Bounds on the magnetization of the t–J–V model on a chain with four-rings and four sites per cell at n = 1/2

Spin-½ electrons move on an infinite one-dimensional lattice with sites A, B, C and D in each cell, and the operators c are projected so that no site is doubly occupied. Each cell's bonds, with the far end's cell offset in brackets, are of four types:
  α: A–D
  β: B–D, C–D
  γ: A–A(1)
  δ: D–D(1)
Coordination numbers are 3 for A, 1 for B and C, and 5 for D.

  H = Σ_bonds [−t T_ij + V n_i n_j + J(S_i·S_j − (1/4) n_i n_j)],

with T_ij = Σ_σ (c†_iσ c_jσ + h.c.), n_i = n_i↑ + n_i↓ and S_i the spin at i. Here t = 1, V = 3 and J = 1. There are n = 1/2 electrons per site, or 2 per cell. Let m be twice the total Sᶻ per site, and e(m) the lowest energy per site at that m. How large can m be in a ground state, with and without a field term −b m?

Bounds are rounded outwards (lower ones down, upper ones up), and the lines' intercepts down. Percentages come from the printed numbers.

Lower bounds come from Anderson's argument. In a symmetry-averaged state equivalent terms have equal means, so one cell of H − μ Σ n_i − 2bSᶻ has the same mean as any cluster operator h with the same total coefficient for each type of term. That mean is at least the lowest level of h over all particle numbers. The equivalent sites are B ~ C. The coefficients are optimized on the sites A0 B0 D0 A1 D1, and then on A0 A1 D1 A2 B2 C2 D2 A3 D3 A4, there with T_ij and S_i·S_j allowed on further pairs, in 12 s a point. Sites are named by position, so B1 is site B of cell 1. Upper bounds are from matrix-product states of bond dimension up to 56. The gap between the two is given relative to the energy 1.205 that the lowest trial state gains over uncorrelated sites, filled at random. These have energy 0.859.

At m = 1/8, with sites numbered from 1 as listed, the coefficients on five sites, at μ = 0.39 and b = 0.03, round to
  h = −1.09 T_13 + 0.09 T_45 − 2 T_23 − T_14 − T_35 + 0.84 S_1·S_3 + 0.16 S_4·S_5 + 2 S_2·S_3 + S_1·S_4 + S_3·S_5 + 2.15 n_1 n_3 + 0.6 n_4 n_5 + 5.5 n_2 n_3 + 2.75 n_1 n_4 + 2.75 n_3 n_5 − 0.28 n_1 − 0.11 n_4 − 0.78 n_2 + 0.44 n_3 − 0.83 n_5 + 0.02 Sᶻ_1 − 0.08 Sᶻ_4 − 0.12 Sᶻ_2 + 0.05 Sᶻ_3 − 0.11 Sᶻ_5.
With 0, 1, 2, … electrons the lowest levels are about 0.00, −2.74, −3.550, −3.553, −0.34, 9.68. The proved minimum gives e ≥ [−3.5532 + 0.39 × 2 + 0.03 × 0.5]/4 ≥ −0.690. A separate certificate, not shown, has less rounded coefficients, and its own minimum over all particle numbers gives −0.689.

At m = 3/8, the coefficients on five sites, at μ = 0.22 and b = 0.13, round to
  h = −0.85 T_13 − 0.15 T_45 − 2 T_23 − T_14 − T_35 + 0.57 S_1·S_3 + 0.43 S_4·S_5 + 2 S_2·S_3 + S_1·S_4 + S_3·S_5 + 2.3 n_1 n_3 + 0.45 n_4 n_5 + 5.5 n_2 n_3 + 2.75 n_1 n_4 + 2.75 n_3 n_5 − 0.33 n_1 + 0.11 n_4 − 0.44 n_2 + 0.38 n_3 − 0.6 n_5 − 0.15 Sᶻ_1 − 0.11 Sᶻ_4 − 0.52 Sᶻ_2 + 0.16 Sᶻ_3 − 0.42 Sᶻ_5.
The levels are about 0.00, −2.61, −3.297, −3.299, −0.07, 10.07. The proved minimum gives e ≥ [−3.2986 + 0.22 × 2 + 0.13 × 1.5]/4 ≥ −0.666.

The table's other lower bounds, including all those on 10 sites, come from separate certificates that are not shown. Unless stated otherwise, what follows uses the better lower bound in each row. Full polarization is m = 1/2. Each certificate holds at every m, as a line of slope b below e(m).
m | lower bound, 5 sites | lower bound, 10 sites | upper bound | gap | the better bound's line
0 | −0.691 | −0.398 | −0.346 | 4.3% | −0.398
1/8 | −0.689 | −0.396 | −0.341 | 4.6% | −0.403 + 0.05m
1/6 | −0.688 | −0.392 | −0.341 | 4.2% | −0.411 + 0.11m
1/4 | −0.680 | −0.382 | −0.336 | 3.8% | −0.414 + 0.126m
1/3 | −0.671 | −0.371 | −0.331 | 3.3% | −0.418 + 0.139m
3/8 | −0.666 | −0.365 | −0.326 | 3.2% | −0.421 + 0.147m
1/2 | −0.649 | −0.344 | −0.299 | 3.7% | –
At full polarization any large enough b will do, so no line is listed.

Without a field, no line may lie above a trial energy at the ground state's m. Here the state with m = 0 reaches −0.346, and the table's lines give no useful limit on m. By convexity and spin reversal e(0) is the minimum, so full polarization costs at least −0.344 + 0.346 = 0.002 and at most −0.299 + 0.398 = 0.099 per site. To beat the state with m = 0, saturation needs b ≥ (−0.344 + 0.346)/0.5 ≥ 0.004.

Convexity also brackets the field that holds a given m between chords (lower limits under 0.01 are left out):
  m = 1/8: b ≤ (−0.299 + 0.396)/0.375 ≤ 0.26
  m = 1/6: b ≤ (−0.299 + 0.392)/(1/3) ≤ 0.28
  m = 1/4: b ≤ (−0.299 + 0.382)/0.25 ≤ 0.34
  m = 1/3: b ≤ (−0.299 + 0.371)/(1/6) ≤ 0.44
  m = 3/8: b ≤ (−0.299 + 0.365)/0.125 ≤ 0.53